Is there a bond in the 5gσ state of BeHe⁵⁺?

An electron in ℝ³ has H = −½Δ − 4/r_A − 2/r_B in atomic units, with A and B fixed R apart. In ξ = (r_A+r_B)/R and η = (r_B−r_A)/R, the level that becomes 5g in the united atom, 5gσ, has axial angular momentum m = 0, no node in ξ and 4 nodes in η. With its energy E(R), does W = E + 8/R have a well, or dip under its limit at infinite R?

Bounds are rounded outwards (lower ones down, upper ones up), with distances after "good to" rounded up. The percentage and the limit on t come from the printed numbers, and are rounded down.

1sσ, 2pσ, 3dσ, 4fσ and 5gσ never cross, so at large R they end at −8 (n = 1 on A), −2 (n = 1 on B), −2 (n = 2 on A), −8/9 (n = 3 on A) and −1/2 (n = 2 on B) (in a tie B's state is lower, as it feels the larger neighbour), 5gσ with parabolic numbers n₁ = 0, n₂ = 1. There W ≈ −1/2 + 4/R − 6/R² − 6/R³ (uncertified), which repels at long range through the charges 4 and 1 of the fragments.

With E = −2p²/R², 2r_Ar_B(H−E) is the sum of X = −∂(ξ²−1)∂ + p²(ξ²−1) − 6Rξ on ξ > 1 and Y = −∂(1−η²)∂ + p²(1−η²) − 2Rη on |η| < 1. X's lowest eigenvalue α and Y's fifth β grow with p and cancel at the level, so 5gσ lies above a trial energy exactly when α + β > 0 there. On Laguerre and Legendre series, X and Y are diagonal plus a sum of squares. Dropping the squares beyond a cut gives exact floors under α and β, and zeroing the coefficients beyond it gives ceilings. At R = 11.5, cuts at N Laguerre and L Legendre terms give:
N | L | W ≥ | W ≤ | above −1/2?
2 | 6 | −1.526 | −0.119 | undecided
2 | 8 | −0.530 | −0.205 | undecided
2 | 10 | −0.220 | −0.212 | yes
3 | 12 | −0.214 | −0.213 | yes

By the virial theorem the product RE falls as R grows, with slope −⟨−½Δ⟩. So a floor under E at R keeps W ≥ −1/2 inwards as far as (RE + 8)/(−1/2). From R = 80:
E(80) ≥ −0.551, so RW ≥ 80×(−0.551) + 8 = −36.08, good to 72.2.
E(72.2) ≥ −0.557, so RW ≥ 72.2×(−0.557) + 8 = −32.2154, good to 64.5.
E(64.5) ≥ −0.564, so RW ≥ 64.5×(−0.564) + 8 = −28.378, good to 56.8.
E(56.8) ≥ −0.573, so RW ≥ 56.8×(−0.573) + 8 = −24.5464, good to 49.1.
E(49.1) ≥ −0.585, so RW ≥ 49.1×(−0.585) + 8 = −20.7235, good to 41.5.
E(41.5) ≥ −0.6, so RW ≥ 41.5×(−0.6) + 8 = −16.9, good to 33.8.
E(33.8) ≥ −0.624, so RW ≥ 33.8×(−0.624) + 8 = −13.0912, good to 26.2.
E(26.2) ≥ −0.662, so RW ≥ 26.2×(−0.662) + 8 = −9.3444, good to 18.7.
E(18.7) ≥ −0.734, so RW ≥ 18.7×(−0.734) + 8 = −5.7258, good to 11.5.
E(11.5) ≥ −0.91, so RW ≥ 11.5×(−0.91) + 8 = −2.465, good to 5.
E(5) ≥ −1.02, so RW ≥ 5×(−1.02) + 8 = 2.9, which isn't negative.
These 11 steps (0.2 s) prove W ≥ −1/2 for all R ≤ 80. They exclude neither a well above −1/2 nor one beyond 80. The 4/R alone would allow steps of 4/(1/2) ≈ 8; the first is 7.8, and the shortest but the last 6.5.

At R = 11.5, E ≤ −0.9092 lies at least 0.409 under −1/2, which is at least 58.7% of the repulsion 8/11.5. Multiplying both charges by t and dividing R by t multiplies E by t² and the repulsion by t³, so 5gσ would dip under its limit for t < 0.587.